The order of levels in a sextic potential in three dimensions

A particle in three dimensions has H = −∇² + V with V = 9r⁶ − 4r⁴ + 2r² (ħ²/2m = 1). Let E(n, ℓ) be the level with n radial nodes and angular momentum ℓ ≥ 0. Place E(1, 1) among the nodeless levels E(0, ℓ).

Bounds are rounded outwards (lower ones down, upper ones up). Percentages come from the rounded numbers as printed.

Sector ℓ = 1. Writing ψ = rYf(r), with Y a spherical harmonic, makes f a radial function in 5 dimensions, with ∇²f = f″ + 4f′/r and weight r⁴. Let ξ = P exp(−∫W dr) have one node. States that vanish at ξ's node form a subspace of codimension one, on which Barta's argument works on each side, so E(1, 1) ≥ inf U with U = Hξ/ξ = V + div W − W² + (2WP′ − ∇²P)/P and div W = W′ + 4W/r. W is chosen to cancel the pole, and primes mean d/dr. Take P = r² − 7/12 and W = 5r³/3 + 835r/252. Then
  2WP′ − ∇²P = 20r⁴/3 + 835r²/63 − 10 = (20r²/3 + 120/7)(r² − 7/12)
  V + div W − W² = 56r⁶/9 − 5687r⁴/378 + 170663r²/63504 + 4175/252
  U = 56r⁶/9 − 5687r⁴/378 + 594023r²/63504 + 8495/252
  U − 101/3 = (56/9)r²(r² − 5687/4704)² + 11399r²/43904 + 11/252 ≥ 0
so E(1, 1) ≥ 101/3 > 33.66.

Take φ = √r·e^(−3r²) and the orthogonal χ = (r² − 1/2)φ. Matrix elements are taken as (g, Hh) = ∫(g′h′ + Vgh). Averaging over the normalized φ², ⟨rⁿ⁺²⟩/⟨rⁿ⟩ = (n + 6)/12, so ⟨1/r²⟩ = 3, ⟨r²⟩ = 1/2, ⟨r⁴⟩ = 1/3, ⟨r⁶⟩ = 5/18, ⟨r⁸⟩ = 5/18 and ⟨r¹⁰⟩ = 35/108. Then
  (φ, Hφ) = ⟨9r⁶ − 4r⁴ + 38r² − 6 + 1/(4r²)⟩ = 5/2 − 4/3 + 19 − 6 + 3/4 = 179/12
  (φ, Hχ) = ⟨9r⁸ − 17r⁶/2 + 40r⁴ − 37r² + 17/4 − 1/(8r²)⟩ = 5/2 − 85/36 + 40/3 − 37/2 + 17/4 − 3/8 = −83/72
  (χ, Hχ) = ⟨9r¹⁰ − 13r⁸ + 177r⁶/4 − 69r⁴ + 135r²/4 − 11/4 + 1/(16r²)⟩ = 35/12 − 65/18 + 295/24 − 23 + 135/8 − 11/4 + 3/16 = 419/144
  ‖χ‖² = ⟨r⁴ − r² + 1/4⟩ = 1/3 − 1/2 + 1/4 = 1/12
The Ritz values solve (E − 179/12)(E − 419/12) = 6889/432, so E(0, 1) ≤ 299/12 − √(10² + 6889/432) < 14.15 and E(1, 1) ≤ 299/12 + √(10² + 6889/432) < 35.69.

Sector ℓ = 3, where ψ = r³f(r) times a harmonic and the weight is r⁸. The state f = e^(−ar²/2) has ⟨rⁿ⁺²⟩/⟨rⁿ⟩ = (n + 9)/(2a), and kinetic energy 9a/2. So ⟨H⟩ = 9a/2 + 11583/(8a³) − 99/a² + 9/a, which has a minimum near a = 5.30, and a = 6 gives E(0, 3) ≤ 27 + 429/64 − 11/4 + 3/2 = 2077/64 < 32.46.

Sector ℓ = 4, where ψ = r⁴f(r) times a harmonic and the weight is r¹⁰. Here H ≥ inf U with U = V + div W − W² and div W = W′ + 10W/r. For W = 5r,
  div W = 55 and W² = 25r²
  U = 9r⁶ − 4r⁴ − 23r² + 55
  U − 110/3 = 9r⁶ − 4r⁴ − 23r² + 55/3 = (r² − 1)²(9r² + 2) + 12(r² − 7/6)² ≥ 0
so E(0, 4) ≥ 110/3 > 36.66.

So E(0, 3) < E(1, 1) < E(0, 4), with 33.66 ≤ E(1, 1) ≤ 35.69, a width of 9.7% of its numerical height above E(0, 1). Numerically (uncertified), E(1, 1) ≈ 34.977, E(0, 1) ≈ 13.981, E(0, 3) ≈ 30.996 and E(0, 4) ≈ 41.048.